Replacing the long-range repulsion in a 14-dot piece of the square lattice by a short-range lower bound

The dots, with one orbital each, lie on a square grid:

 1   2   3       4   5
     6   7   8   9  10
    11  12  13  14

The 18 nearest-neighbour bonds are 1–2–3, 4–5, 6–7–8–9–10, 11–12–13–14, 2–6, 3–7, 4–9, 5–10, 6–11, 7–12, 8–13 and 9–14. The Hamiltonian is H = −t Σ hᵢⱼ + U Σ nᵢ↑nᵢ↓ + Σ Vᵢⱼnᵢnⱼ, where hᵢⱼ = Σσ (c†ᵢσ cⱼσ + h.c.) hops along a bond. Here t = 1 and U = 4, so energies are in units of t. The last sum has each pair of dots once. At r spacings apart, Vᵢⱼ is 2/r rounded to 0.01.

E₀ is the lowest energy of this finite extended Hubbard model with three electrons. How much of the repulsion can a short-range model keep, while staying below it as an operator?

Bounds are rounded outwards (lower ones down, upper ones up), and the uniform repulsion W is rounded down. Errors come from the printed numbers.

Up to one-body terms the repulsion is ½Σᵢⱼ Vᵢⱼnᵢnⱼ, with Vᵢᵢ = U. Some of its rows are:
dot 1: 4.00, 2.00, 1.00, 0.50, 0.40, 1.41, 0.89, 0.63, 0.49, 0.39, 0.89, 0.71, 0.55, 0.45
dot 2: 2.00, 4.00, 2.00, 0.67, 0.50, 2.00, 1.41, 0.89, 0.63, 0.49, 1.00, 0.89, 0.71, 0.55
dot 3: 1.00, 2.00, 4.00, 1.00, 0.67, 1.41, 2.00, 1.41, 0.89, 0.63, 0.89, 1.00, 0.89, 0.71
dot 4: 0.50, 0.67, 1.00, 4.00, 2.00, 0.63, 0.89, 1.41, 2.00, 1.41, 0.55, 0.71, 0.89, 1.00
dot 5: 0.40, 0.50, 0.67, 2.00, 4.00, 0.49, 0.63, 0.89, 1.41, 2.00, 0.45, 0.55, 0.71, 0.89
dot 6: 1.41, 2.00, 1.41, 0.63, 0.49, 4.00, 2.00, 1.00, 0.67, 0.50, 2.00, 1.41, 0.89, 0.63

Put xᵢ = nᵢ − ρᵢ, with ρ = (0.09, 0.3, 0.16, 0.19, 0.24, 0.29, 0.29, 0.17, 0.29, 0.24, 0.18, 0.25, 0.19, 0.12) rounded from the density of H's numerical ground state, so that Σxᵢ = 0; all eigenvalues below are on such neutral vectors. If V − W is positive semidefinite on them, dropping ½x·(V − W)x can only lower the energy. This is Onsager's argument, and it leaves the repulsion W and a one-body potential. The simpler model's ground state, tried in the full H, also gives an upper bound. A uniform on-site W can be as large as V's least eigenvalue, 1.085, whose charge pattern is (0.02, −0.18, 0.17, 0.05, −0.05, 0.33, −0.48, 0.37, −0.29, 0.08, −0.26, 0.39, −0.34, 0.19). With W = 1.08, the dropped term's mean in H's numerical ground state is spread over V's eigenvectors as follows.

eigenvalue v | ⟨x²⟩ along it | ½(v − 1.08)⟨x²⟩
1.085 | 0.2363 | 0.001
1.276 | 0.2353 | 0.023
1.444 | 0.2288 | 0.042
1.773 | 0.2057 | 0.071
1.776 | 0.2086 | 0.073
2.032 | 0.2290 | 0.109
2.277 | 0.1826 | 0.109
2.572 | 0.2243 | 0.167
2.713 | 0.1719 | 0.140
3.665 | 0.1493 | 0.193
3.951 | 0.1644 | 0.236
5.393 | 0.1108 | 0.239
7.862 | 0.0528 | 0.179

A small semidefinite program then chooses, for each of three ranges, a W that is positive semidefinite on neutral vectors and makes that mean nearly least, and V − W ⪰ 0 is checked exactly after rounding. The longest-ranged W is not shown. The table has each entry where some W isn't 0.

dot or pair | V | W on-site | W up to one bond
1 | 4.00 | 2.46 | 2.68
2 | 4.00 | 0.90 | 2.75
3 | 4.00 | 1.65 | 2.62
4 | 4.00 | 1.50 | 2.37
5 | 4.00 | 1.39 | 2.67
6 | 4.00 | 1.40 | 1.79
7 | 4.00 | 0.65 | 1.97
8 | 4.00 | 1.39 | 1.62
9 | 4.00 | 0.69 | 2.03
10 | 4.00 | 1.72 | 2.24
11 | 4.00 | 1.02 | 2.79
12 | 4.00 | 1.29 | 2.49
13 | 4.00 | 0.72 | 2.09
14 | 4.00 | 1.86 | 2.18
1–2 | 2.00 | 0 | 1.06
2–3 | 2.00 | 0 | 0.85
2–6 | 2.00 | 0 | 0.51
3–7 | 2.00 | 0 | 0.66
4–5 | 2.00 | 0 | 0.67
4–9 | 2.00 | 0 | 0.48
5–10 | 2.00 | 0 | 0.64
6–7 | 2.00 | 0 | 0.23
6–11 | 2.00 | 0 | 0.57
7–8 | 2.00 | 0 | 0.52
7–12 | 2.00 | 0 | 0.51
8–9 | 2.00 | 0 | 0.53
8–13 | 2.00 | 0 | 0.29
9–10 | 2.00 | 0 | 0.31
9–14 | 2.00 | 0 | 0.53
11–12 | 2.00 | 0 | 0.84
12–13 | 2.00 | 0 | 0.72
13–14 | 2.00 | 0 | 0.66

Each interacting model's energy is certified by Cholesky factorization in every spin sector, in about 0.3 s. The best determinant found gives −4.505, which is 0.160 above the last row's upper bound. Errors are measured from that bound, as shares of this correlation energy.

W | largest eigenvalue of V − W | dropped term's mean in H's state | Σ⟨nᵢ↑nᵢ↓⟩ in the simpler model | E₀ ≥ | E₀ ≤ | lower bound's error
none (Hartree) | 7.86 | 2.878 | 0.14 | −7.790 | −4.279 | 1953%
uniform on-site | 6.78 | 1.582 | 0.10 | −6.391 | −4.460 | 1079%
on-site | 6.54 | 1.388 | 0.10 | −6.190 | −4.472 | 953%
up to one bond | 4.32 | 0.498 | 0.07 | −5.211 | −4.606 | 341%
up to two bonds | 2.52 | 0.188 | 0.05 | −4.862 | −4.656 | 123%
all of V | 0.00 | 0.000 | 0.05 | −4.666 | −4.665 | –

Cutting V off in the fluctuations x, while keeping the one-body potential, isn't safe. Taking U alone or U and the bonds' Vᵢⱼ as W leaves least eigenvalues of −2.92 and −2.48 in V − W, and gives energies of about −2.806 and −4.064, both above E₀.